A three-state model of the F–F midpoint density in difluorine, bounded by hand

Difluorine, F₂, has a bond of 1.40 Å along z. Take the Coulomb Hamiltonian Ĥ of 10 electrons (8 more are frozen) in 8 orbitals: 1πu⁴ 3σg² 1πg⁴ of Hartree–Fock (RHF) in cc-pVTZ, and the span of their 3 most occupied MP2 natural virtuals. A is the F–F midpoint density, the density of all electrons halfway between those nuclei (in a₀⁻³).

Keep only the RHF determinant Φ and the normalized parts 3σg² → 3σu² of ĤΦ and 3σg 1πg → 3σu 2πu of ĤΦ. In that order, rounding defines a finite model. With rows separated by semicolons, the energy above Φ's, in 0.01 Eh, is
H = [0, 27, 37; 27, 114, 35; 37, 35, 266],
and A = 0.3096 + 0.01B, with
B = [0, 0, 0; 0, −18, 0; 0, 0, −9].
Enclose ⟨B⟩ in the lowest eigenvector ψ of H, whose eigenvalue is E₀. Bounds are rounded outwards.

The bounds on s² and 2sΔ, and the second proof's energy U, are rounded up before they are used. Widths and the percentage come from the printed numbers.

Without its first row and column, H has Gershgorin discs that start at 114 − 35 = 79 and 266 − 35 = 231. By interlacing, its second eigenvalue is at least β = 79. The discs of B give −18 ≤ B ≤ 0. A trial vector with mean energy U and variance σ² is within an angle of ψ whose sine s obeys s² ≤ σ²/(σ² + (β − U)²). If B has mean b and variance Δ² in it, splitting ψ along and across it gives b − 2sΔ − s²(b + 18) ≤ ⟨B⟩ ≤ b + 2sΔ + s²(0 − b).

Φ itself has U = b = 0, σ² = 27² + 37² = 2098 and Δ² = 0. So s² ≤ 2098/(2098 + 79²) ≈ 0.252, 2sΔ ≤ 0, and ⟨B⟩ lies in [−4.6, 0.0].

First-order perturbation theory gives (1, −27/114, −37/266), and 20 times that rounds to v = (20, −5, −3). Then v·v = 434, Hv = (−246, −135, −233) and Bv = (0, 90, 27), so U = −3546/434 ≈ −8.1705, σ² = 133030/434 − U² ≈ 239.76, b = −531/434 ≈ −1.224 and Δ² = 8829/434 − b² ≈ 18.85. So s² ≤ 239.76/(239.76 + 87.171²) ≈ 0.0306, 2sΔ ≤ 1.52, and ⟨B⟩ lies in [−3.3, 0.4].

Correcting each entry but the first by its residual over H_ii − U gives (20, −5 + 175.9/122.2, −3 + 257.5/274.2), and 5 times that rounds to v = (100, −18, −10). Then v·v = 10424, Hv = (−856, 298, 410) and Bv = (0, 324, 90), so U = −95064/10424 ≈ −9.1197, σ² = 989640/10424 − U² ≈ 11.769, b = −6732/10424 ≈ −0.646 and Δ² = 113076/10424 − b² ≈ 10.43. So s² ≤ 11.769/(11.769 + 88.12²) ≈ 0.00152, 2sΔ ≤ 0.252, and ⟨B⟩ lies in [−0.93, −0.39].

Correcting each entry but the first by its residual over H_ii − U gives (100, −18 − 133.8/123.1, −10 − 318.8/275.1), and 5 times that rounds to v = (500, −95, −56). Then v·v = 262161, Hv = (−4637, 710, 279) and Bv = (0, 1710, 504), so U = −2401574/262161 ≈ −9.160684, σ² = 22083710/262161 − U² ≈ 0.31908, b = −190674/262161 ≈ −0.727 and Δ² = 3178116/262161 − b² ≈ 11.59. So s² ≤ 0.31908/(0.31908 + 88.161²) ≈ 4.11×10⁻⁵, 2sΔ ≤ 0.0437, and ⟨B⟩ lies in [−0.772, −0.683].

A second proof needs no gap. If H + λB − L is positive, its mean in ψ gives λ⟨B⟩ ≥ L − E₀ ≥ L − U, with U = −9.1606 from the last v. Each L is just under the lowest eigenvalue of H + λB, found numerically, at the best of 12 round λ of each sign. For λ = 0.1 and L = −9.234 that matrix is [9.234, 27, 37; 27, 121.434, 35; 37, 35, 274.334]. Eliminating from the last row up, exactly but shown rounded, leaves [4.24373, 22.27948; 22.27948, 116.96864], and finally 4.24373 − 22.27948²/116.96864 ≈ 7×10⁻⁵. All pivots are positive, so ⟨B⟩ ≥ (−9.234 + 9.1606)/0.1 = −0.734.

For λ = −0.1 and L = −9.0918 that matrix is [9.0918, 27, 37; 27, 124.8918, 35; 37, 35, 275.9918]. Eliminating from the last row up, exactly but shown rounded, leaves [4.13151, 22.30783; 22.30783, 120.45326], and finally 4.13151 − 22.30783²/120.45326 ≈ 0.0001. All pivots are positive, so ⟨B⟩ ≤ (−9.0918 + 9.1606)/(−0.1) = −0.688.

The second proof's interval is 1.9 times narrower than the first proof's best. Together they put ⟨B⟩ in [−0.734, −0.688], and this model's ⟨A⟩ in [0.30226, 0.30272] a₀⁻³. Diagonalization (uncertified) gives E₀ = −9.1620, a second eigenvalue of 109.2 against β = 79, and ⟨B⟩ = −0.711, of whose size the width is 6.5%. With all ¹Ag states of these orbitals, ⟨A⟩ would be 0.302; the bounds cover neither the truncation nor the rounding.